He⁺ beside a point charge of −3 at a separation of 4: a lower bound from the local energy, built term by term

An electron moves around two fixed point charges on the z axis: A, of charge 2, at z = −2, and B, of charge −3, at z = 2. Its distances are a from A and b from B. E is the ground-state energy. In atomic units, without the constant Coulomb energy between A and B,
  H = −∇²/2 + V, with V = 3/b − 2/a.
A large variational calculation gives E ≈ −1.25493 (computed), and the continuum starts at 0. The task is to prove a lower bound without a basis set.

The configurations are |a − b| ≤ 4 ≤ a + b. Let c = (a² + b² − 16)/(2ab), the cosine of the angle between the directions to A and B. The lowest state is unique and has no nodes, so it is a function of a and b. With Δ = ∇²,
  |∇a|² = 1, |∇b|² = 1, ∇a·∇b = c, Δa = 2/a, Δb = 2/b.

The local energy of φ = exp(−S) is
  W = Hφ/φ = V + ΔS/2 − |∇S|²/2.
For any state ψ of this form, integration by parts gives ⟨ψ|H − W|ψ⟩ = ∫|∇ψ − ψ∇φ/φ|²/2 ≥ 0, so E ≥ inf W (Barta's inequality). Here S must be finite inside the region. It may have cusps, but no kink across a surface, which would add a delta function to W. W is concave in the coefficients of S, so optimizing them is a convex problem with one constraint for each configuration, and only a few constraints are active. Adding a multiple of f to S changes W at the rate Δf/2 − ∇S·∇f. It can raise the best bound by at most its coefficient times the sum of these rates, weighted by the active constraints' Lagrange multipliers. Limits are for ε → 0⁺. Where W diverges, the constraint is that its leading coefficient is not negative, and the rates are those of that coefficient. The rates use the printed coefficients. Multipliers and optimized values are only computed. The multipliers add up to 1, apart from those where W diverges, and negligible ones are left out. “Proved” means that W ≥ the bound, with its denominators cleared, was verified rigorously for all configurations by Bernstein subdivision. Proved bounds are rounded down, and the gaps and their percentages come from the bounds and E as printed.

Start with S = αa + βb, for which
  W = (α − 2)/a + (β + 3)/b − α²/2 − β²/2 − αβc.
With β = −0.2 and α = 2.01, E ≥ −1.66 is proved, which leaves a gap of 0.41 to the computed E.
At the optimum, the active constraints are:
  (1) a = 1/ε + 4, b = 1/ε (far away, on the axis, on the side of B): W → −α²/2 − αβ − β²/2, multiplier 0.57
  (2) a = 0.215, b = 3.785 (between A and B, on the side of A): multiplier 0.43
Constraint (2) lies on a = 2 + 0.5ℓ, b = 2 − 0.5ℓ for some ℓ, where
  W = −(α − β)²/2 + 2(α − 2)/(4 + ℓ) + 2(β + 3)/(4 − ℓ).

Each new term comes from a scan of simple ones, with constants sized from the variational wave function. Every candidate in turn is added, with all the coefficients roughly optimized, and one is picked by how much of the gap it closes, with a penalty for a long Δf. The other candidates shown are sampled afterwards, favouring those that gain, but leaving out any that beat it or nearly tie. Pairs of the candidates shown are tried too, though some may be skipped. A pair is kept only if it looks clearly better than those tried that include the term picked and have no tiny coefficient. The search also tries dropping a term that it added earlier, or changing any constant in it. These tries are reported only when they are adopted.

Round 1. About 45 candidates are tried for a term γf, including these:
  f = a/(5 + b), Δf = 2/(a(5 + b)) − 2a/(b(5 + b)²) − 2c/(5 + b)² + 2a/(5 + b)³.
  f = ln(1 + a²), Δf = 6/(1 + a²) − 4a²/(1 + a²)².
  f = ab/(a + b), Δf = −2(16ab − a⁴ − a³b − ab³ − b⁴)/(ab(a + b)³).
  f = (a − b)⁴, Δf = 8(a − b)³/a − 8(a − b)³/b + 24(1 − c)(a − b)².
  f = ln(5 + b²), Δf = 6/(5 + b²) − 4b²/(5 + b²)².
  f = ln(2 + a²), Δf = 6/(2 + a²) − 4a²/(2 + a²)².
  f = ab, Δf = 2a/b + 2b/a + 2c. It makes ε²W → −2γ² at a = 1/ε + 4, b = 1/ε, so γ = 0.
With all the coefficients optimized again:
  f | rates at (1), (2) | weighted sum | best γ | bound
  a/(5 + b) | 0, 0.28 | 0.12 | 3.4 | −1.261
  ln(1 + a²) | 0, 1.9 | 0.82 | 0.051 | −1.614
  ab/(a + b) | −0.91, 1.9 | 0.30 | 0.86 | −1.426
  (a − b)⁴ | 0, 310 | 130 | 0.00013 | −1.631
  ln(5 + b²) | 0, 0.94 | 0.40 | 1.7 | −1.325
  ln(2 + a²) | 0, 0.98 | 0.42 | 0.10 | −1.610
Keep a/(5 + b), so that S = αa + βb + γa/(5 + b).
With γ = 3.4, β = −0.045 and α = 1.624, E ≥ −1.2611 is proved, which leaves a gap of 0.0062.
At the optimum, the active constraints are:
  (1) a = 0.55, b = 4.1 (on the side of A): multiplier 0.93
  (2) a = 0.235, b = 3.765 (between A and B, on the side of A): multiplier 0.07

Round 2. About 40 candidates are tried for a term δf, including these:
  f = (a − b)⁴.
  f = ab/(5 + a + b), Δf = 2a/(b(5 + a + b)) + 2b/(a(5 + a + b)) + 2c/(5 + a + b) − 2a(2 + c)/(5 + a + b)² − 2b(2 + c)/(5 + a + b)² + 4ab(1 + c)/(5 + a + b)³.
  f = ln(50 + a² + b²), Δf = 4(166 + a² + b²)/(50 + a² + b²)².
  f = a², Δf = 6. It makes ε²W → −2δ² at a = 1/ε + 4, b = 1/ε, so δ = 0.
  f = ln(2 + a²).
With all the coefficients optimized again:
  f | rates at (1), (2) | weighted sum | best δ | bound
  (a − b)⁴ | 110, 320 | 120 | 0.000022 | −1.2583
  ab/(5 + a + b) | −0.10, 0.82 | −0.036 | −0.063 | −1.2590
  ln(50 + a² + b²) | −0.0031, 0.31 | 0.019 | 0.23 | −1.2572
  ln(2 + a²) | 0.24, 0.96 | 0.29 | 0.0054 | −1.2596
Keep ln(50 + a² + b²), so that S = αa + βb + γa/(5 + b) + δ ln(50 + a² + b²).
With δ = 0.23, γ = 3.7, β = −0.0741 and α = 1.589, E ≥ −1.2573 is proved, which leaves a gap of 0.0024.
At the optimum, the active constraints are:
  (1) a = 0.82, b = 4.17 (on the side of A): multiplier 0.9
  (2) a = 0.7, b = 3.3 (between A and B, on the side of A): multiplier 0.1
  (3) a = ε, b = 4 + ε (at A): εW → α + γ/9 − 2, multiplier 0.74

Round 3. About 35 candidates are tried for a term ηf, including these:
  f = a²/(1 + a²), Δf = −2(a² − 3)/(1 + a²)³.
  f = b²/(20 + b²), Δf = 6/(20 + b²) − 14b²/(20 + b²)² + 8b⁴/(20 + b²)³.
  f = ln(4.2 + a − b), Δf = 2/(a(4.2 + a − b)) − 2/(b(4.2 + a − b)) + 2(c − 1)/(4.2 + a − b)².
  f = a/(a + b), Δf = 2/(a(a + b)) − 2(2 + c)/(a + b)² − 2a/(b(a + b)²) + 4a(1 + c)/(a + b)³.
  f = ln(0.3 + a), Δf = 2/(a(0.3 + a)) − 1/(0.3 + a)².
With all the coefficients optimized again:
  f | rates at (1), (2), (3) | weighted sum | best η | bound
  a²/(1 + a²) | −0.66, −0.58, 0 | −0.65 | −0.0020 | −1.25611
  b²/(20 + b²) | −0.046, 0.33, 0 | −0.0084 | −0.027 | −1.25706
  ln(4.2 + a − b) | −1.5, −2.7, 5 | 2.1 | 0.00017 | −1.25697
  a/(a + b) | −0.15, −0.25, 0.25 | 0.025 | 0.016 | −1.25698
  ln(0.3 + a) | −1.1, −1.2, 3.3 | 1.3 | 0.00078 | −1.25653
Keep a²/(1 + a²), so that S = αa + βb + γa/(5 + b) + δ ln(50 + a² + b²) + ηa²/(1 + a²).
With η = −0.002, δ = 0.25, γ = 3.71, β = −0.0763 and α = 1.58794, E ≥ −1.25615 is proved, which leaves a gap of 0.0012.
At the optimum, the active constraints are:
  (1) a = 0.92, b = 4.6 (on the side of A): multiplier 0.41
  (2) a = 0.64, b = 3.36 (between A and B, on the side of A): multiplier 0.26
  (3) a = 0.32, b = 4.32 (on the axis, on the side of A): multiplier 0.24
  (4) a = 0.26, b = 3.74 (between A and B, on the side of A): multiplier 0.09
  (5) a = ε, b = 4 + ε (at A): εW → α + γ/9 − 2, multiplier 0.048

Round 4. About 35 candidates are tried for a term ζf, including these:
  f = ln(50 + b²), Δf = 6/(50 + b²) − 4b²/(50 + b²)².
  f = ln(5 + a² + b²), Δf = 4(31 + a² + b²)/(5 + a² + b²)².
  f = (a − b)⁶, Δf = 12(a − b)⁵/a − 12(a − b)⁵/b + 60(1 − c)(a − b)⁴.
  f = ab/(2 + a + b), Δf = 2a/(b(2 + a + b)) + 2b/(a(2 + a + b)) + 2c/(2 + a + b) − 2a(2 + c)/(2 + a + b)² − 2b(2 + c)/(2 + a + b)² + 4ab(1 + c)/(2 + a + b)³.
  f = 1/(a² + b²), Δf = −4(32 − a² − b²)/(a² + b²)³.
With all the coefficients optimized again:
  f | rates at (1), (2), (3), (4), (5) | weighted sum | best ζ | bound
  ln(50 + b²) | −0.14, 0.28, −0.21, 0.28, 0 | −0.0098 | −0.052 | −1.25594
  ln(5 + a² + b²) | −0.44, 1.0, −0.58, 1.0, 0 | 0.030 | 0.0079 | −1.25595
  (a − b)⁶ | 500, 5900, −18000, 11000, −6100 | −1900 | −0.000000061 | −1.25607
  ab/(2 + a + b) | −0.54, −0.33, 0.67, 0.93, 0.67 | −0.031 | −0.0086 | −1.25596
  1/(a² + b²) | 0.031, −0.11, 0.047, −0.086, 0 | −0.012 | −0.036 | −1.25586
Keep 1/(a² + b²), so that S = αa + βb + γa/(5 + b) + δ ln(50 + a² + b²) + ηa²/(1 + a²) + ζ/(a² + b²).
With ζ = −0.04, η = −0.003, δ = 0.294, γ = 3.724, β = −0.0831 and α = 1.58645, E ≥ −1.25588 is proved, which leaves a gap of 0.00095.

In all, S = 1.58645a − 0.0831b + 3.724a/(5 + b) + 0.294 ln(50 + a² + b²) − 0.003a²/(1 + a²) − 0.04/(a² + b²)
gives E ≥ −1.25588. The gap is 0.23% of the first one, and 0.076% of the binding energy. Optimized, all the terms give −1.25586, and leaving out one that was added earlier would give:
  without a/(5 + b): −1.383
  without ln(50 + a² + b²): −1.2599
  without a²/(1 + a²): −1.2571